A moment hierarchy for spins 7/2 on a truncated cuboctahedron

All 48 sites have spin s = 7/2. H = Σ J Sᵢ·Sⱼ over 72 bonds:
J = 1 on the path 1–2–…–48, 1–8, 1–10, 2–43, 3–44, 4–7, 5–24, 6–21, 9–14, 11–38, 12–37, 13–16, 15–20, 17–32, 18–31, 19–22, 23–26, 25–46, 27–30, 28–47, 29–34, 33–36, 35–40, 39–42, 41–48, 45–48
It has 2.2×10⁴³ states and 48 site symmetries. Enclose its ground-state energy E₀.

Bounds are rounded outwards (lower ones down, upper ones up). Gaps and percentages come from the printed bounds.

Luttinger–Tisza. The matrix J has det(x − J) = x⁴(x + 3)(x + 2)²(x + 1)⁴(x − 1)⁴(x − 2)²(x − 3)(x² + 2x − 2)³(x² − 2x − 2)³(x³ − x² − 4x + 2)³(x³ + x² − 4x − 2)³. Its lowest eigenvalue is −3, so J + μ ⪰ 0 for μ = 3. Then H + ½Σ μSᵢ² is a sum of squares, and E₀ ≥ −½Σ μ s(s+1) = −½(48×3×15.75) ≥ −1134.00. With s² instead, unentangled states have ⟨H⟩ ≥ −882.00.

Or split H into solvable pieces and their symmetry images, and add up the minima. S(A) sums the spins on the sites A:
  0.5 S₁·S(2,8,10) ≥ −0.5×(7/2)×(21/2 + 1) = −20.125 [48 images]
Pairs in several pieces get their full J: 2×0.5 = 1 on 1–2, 1–8, 1–10 (and pairs equivalent by symmetry). So E₀ ≥ −48×20.125 = −966. Luttinger–Tisza's optimum would make 0.5 S₁·S(2,8,10) ≈ −23.6, below its minimum.

Matrix-product states of spin 0 keeping 10, 30, 100 and 300 multiplets (780 s) certify E₀ ≤ −895.37, −927.39, −934.90 and −937.71. From below, minimize ⟨H⟩ over moments that obey ⟨O†O⟩ ≥ 0 for O in a growing span of operators, and two commutator conditions that any ground state meets. Quadratics are Sᵢ·Sⱼ, Sᵢ×Sⱼ and the symmetric traceless tensors SᵢᵃSⱼᵇ (also with i = j). Gaps are relative to the best trial energy, −937.71:
  the identity and the 48 spins, which is Luttinger–Tisza with the best μ (33 moments, <0.1 s): E₀ ≥ −1134.00, gap 21%
  + quadratics on the 72 bonds (342 moments, 0.5 s): E₀ ≥ −943.31, gap 0.60%
  + quadratics on 192 pairs within distance 2 (1407 moments, 7 s): E₀ ≥ −941.95, gap 0.45%
  + ⟨[H, Sᵢ·Sⱼ×Sₖ]⟩ = 0 on connected sites (1407 moments, 7 s): no gain at this precision
  + ⟨[O†, [H, O]]⟩ ≥ 0 on bonds (1407 moments, 8 s): no gain at this precision
So −19.624 ≤ E₀/48 ≤ −19.535. Entanglement gains at least −882 + 937.71 = 55.71, and the enclosure's width, 4.24, is 7.6% of that.

The quadratics gain 192.05 in reaching −941.95. That bound falls to −955.41 (7% of the gain lost) without Sᵢ·Sⱼ, falls to −1100.23 (82% of the gain lost) without Sᵢ×Sⱼ and barely changes without the tensors.

Uncertified mean ⟨Sᵢ·Sⱼ⟩ in the last relaxation (trial state in brackets), for 336 of the 1128 pairs:
  distance 1: −13.00 (−12.88) on 24 pairs like 1–2, −13.13 (−13.13) on 24 pairs like 1–8, −13.12 (−13.07) on 24 pairs like 1–10
  distance 2: 11.58 (11.62) on 48 pairs like 1–3, 11.94 (11.98) on 24 pairs like 1–9, 11.52 (11.54) on 48 pairs like 1–11
  distance 3: −11.45 (−11.49) on 24 pairs like 1–4
  distance 4: 11.22 (11.21) on 48 pairs like 1–5
  distance 5: −11.08 (−11.11) on 24 pairs like 1–16
  distance 6: 10.95 (10.97) on 48 pairs like 1–17
The pieces' gap of 3.0% arises as the trial state's unrounded correlations give 0.5 S₁·S(2,8,10) ≈ −19.54 against −20.125.

With ⟨H⟩ at most the trial energy, quadratics and commutators certify that in any ground state ⟨Sᵢ·Sⱼ⟩, averaged over the 24 pairs like 1–2, is in [−13.22, −12.55], below the unentangled limit −12.25. Likewise S(S+1) ≤ 87, so the total spin is at most 8. As no loop is frustrated, Lieb–Mattis does better, and gives exactly 0.